Free energy of the spin-½ XY antiferromagnet on the square–octagon lattice at T = 2

The infinite square–octagon lattice has sites A, B, C and D in each cell (x,y). The bonds are A–B, A–C, A–D(0,−1), B–C(−1,0), B–D, C–D and their translates, where a bare letter means cell 0. Each site has Pauli matrices X, Y, Z, and H is the sum of XᵢXⱼ + YᵢYⱼ over bonds. Bound f = −T ln tr e^(−H/T) per site.

Bounds are rounded outwards (lower ones down, upper ones up). Gaps and their scale Δ come from the printed numbers, and Δ is rounded up.

Cover the lattice with copies of a tile of N sites. The product of their Gibbs states gives Nf ≤ −T ln tr e^(−H_tile/T) + ⟨cut bonds⟩ (Gibbs–Bogoliubov). For a lower bound, put bonds related by H's symmetries in one class, and divide each coupling in the tile by the share of its class that the tiles keep. H is then the mean of that tiling's symmetric images, and as f is concave in H, Nf is at least the scaled tile's free energy.

The tile 1 = A, 2 = B, 3 = C, 4 = D has these levels, with Sᶻ = ΣZᵢ/2.
Sᶻ = 0: on ↑↑↓↓, ↑↓↑↓, ↑↓↓↑, ↓↑↑↓, ↓↑↓↑, ↓↓↑↑, [0, 0, 2, 2, 0, 0; 0, 0, 2, 2, 0, 0; 2, 2, 0, 0, 2, 2; 2, 2, 0, 0, 2, 2; 0, 0, 2, 2, 0, 0; 0, 0, 2, 2, 0, 0] gives −4√2, 0 (×4), 4√2
Sᶻ = ±1: on ↑↑↑↓, ↑↑↓↑, ↑↓↑↑, ↓↑↑↑, [0, 2, 2, 0; 2, 0, 0, 2; 2, 0, 0, 2; 0, 2, 2, 0] gives −4, 0 (×2), 4
Sᶻ = ±2: 0
The trace is e^(2.8284) + 2e^(2) + 10 + 2e^(−2) + e^(−2.83) ≈ 42.03, and the cut bonds average zero, so f ≤ −1.8691. It lacks a class of bond, and so gives no lower bound.

These are the bounds from the most compact tiles found, with times that leave out that search.
N | bonds kept | f ≥ | f ≤ | time
4 | 4 of 6 | – | −1.8691 | <0.01 s
8 | 9 of 12 | −2.4178 | −1.9143 | 0.03 s
12 | 14 of 18 | −2.2168 | −1.9183 | 2 s

Now order the sites by y, then x, then letter. Give each a shield, a few earlier sites, and let h be its bonds to earlier sites. By strong subadditivity, f is at least the mean over sites of ⟨h⟩ − T[S(site and shield) − S(shield)]. Each term alone is at least −T ln λmax(R), where R is e^(−h/T) traced over the site.
A has the earlier neighbour D(0,−1), and R = 2.543. Its shield then grows by C(−1,0), D(1,−1), D(−1,0), D(2,−1).
B has the earlier neighbours A, C(−1,0), and R has eigenvalues 2.000, 3.178 (×2), 4.356. Its shield then grows by D(1,−1), D(−1,0), D(2,−1).
C has the earlier neighbour A, and R = 2.543. Its shield then grows by B, D(1,−1), D(2,−1), D(−1,0).
D has the earlier neighbours C, B, and R has eigenvalues 2.000, 3.178 (×2), 4.356. Its shield then grows by D(−1,0), D(−2,0), D(1,−1).
So −(1/2) ln(2.543 × 4.356 × 2.543 × 4.356) gives f ≥ −2.41. The Markov entropy decomposition instead minimizes that mean over density matrices that agree wherever their images under H's symmetries overlap, with shields grown to k sites. Its gap to the best tiling's f ≤ −1.9183 is given relative to Δ = 0.713, the most that the best lower bound lets f lie below −T ln 2.
k | unknown averages | f ≥ | gap/Δ | time
1 | 8 | −2.2352 | 44% | 0.2 s
2 | 10 | −2.1365 | 31% | 0.1 s
3 | 64 | −2.1089 | 27% | 0.3 s
4 | 243 | −2.0997 | 25% | 0.8 s
5 | 945 | −2.0987 | 25% | 4 s

These are some uncertified averages in the density matrices that attain those bounds, with a dash where none of them holds the sites.
average | k = 1 | k = 2 | k = 5
⟨XX⟩ on A, B | −0.512 | −0.479 | −0.454
⟨XX⟩ on A, D(0,−1) | −0.507 | −0.473 | −0.420
⟨XX⟩ on A, C(−1,0) | 0.562 | 0.344 | 0.191
⟨XX⟩ on D(0,−1), C(−1,0) | – | −0.515 | −0.090
⟨XX⟩ on C, B | 0.564 | 0.322 | 0.293

For comparison, the high-temperature series −T ln 2 − (3/2)T⁻¹ + (3/4)T⁻³ is no bound. It is set beside the bounds on f here.
T | k = 4 ≥ | tiles ≤ | series
8 | −5.733 | −5.690 | −5.731
4 | −3.145 | −3.057 | −3.136
2 | −2.100 | −1.918 | −2.043
1 | −1.877 | −1.556 | −1.443
1/2 | −1.916 | −1.478 | 2.653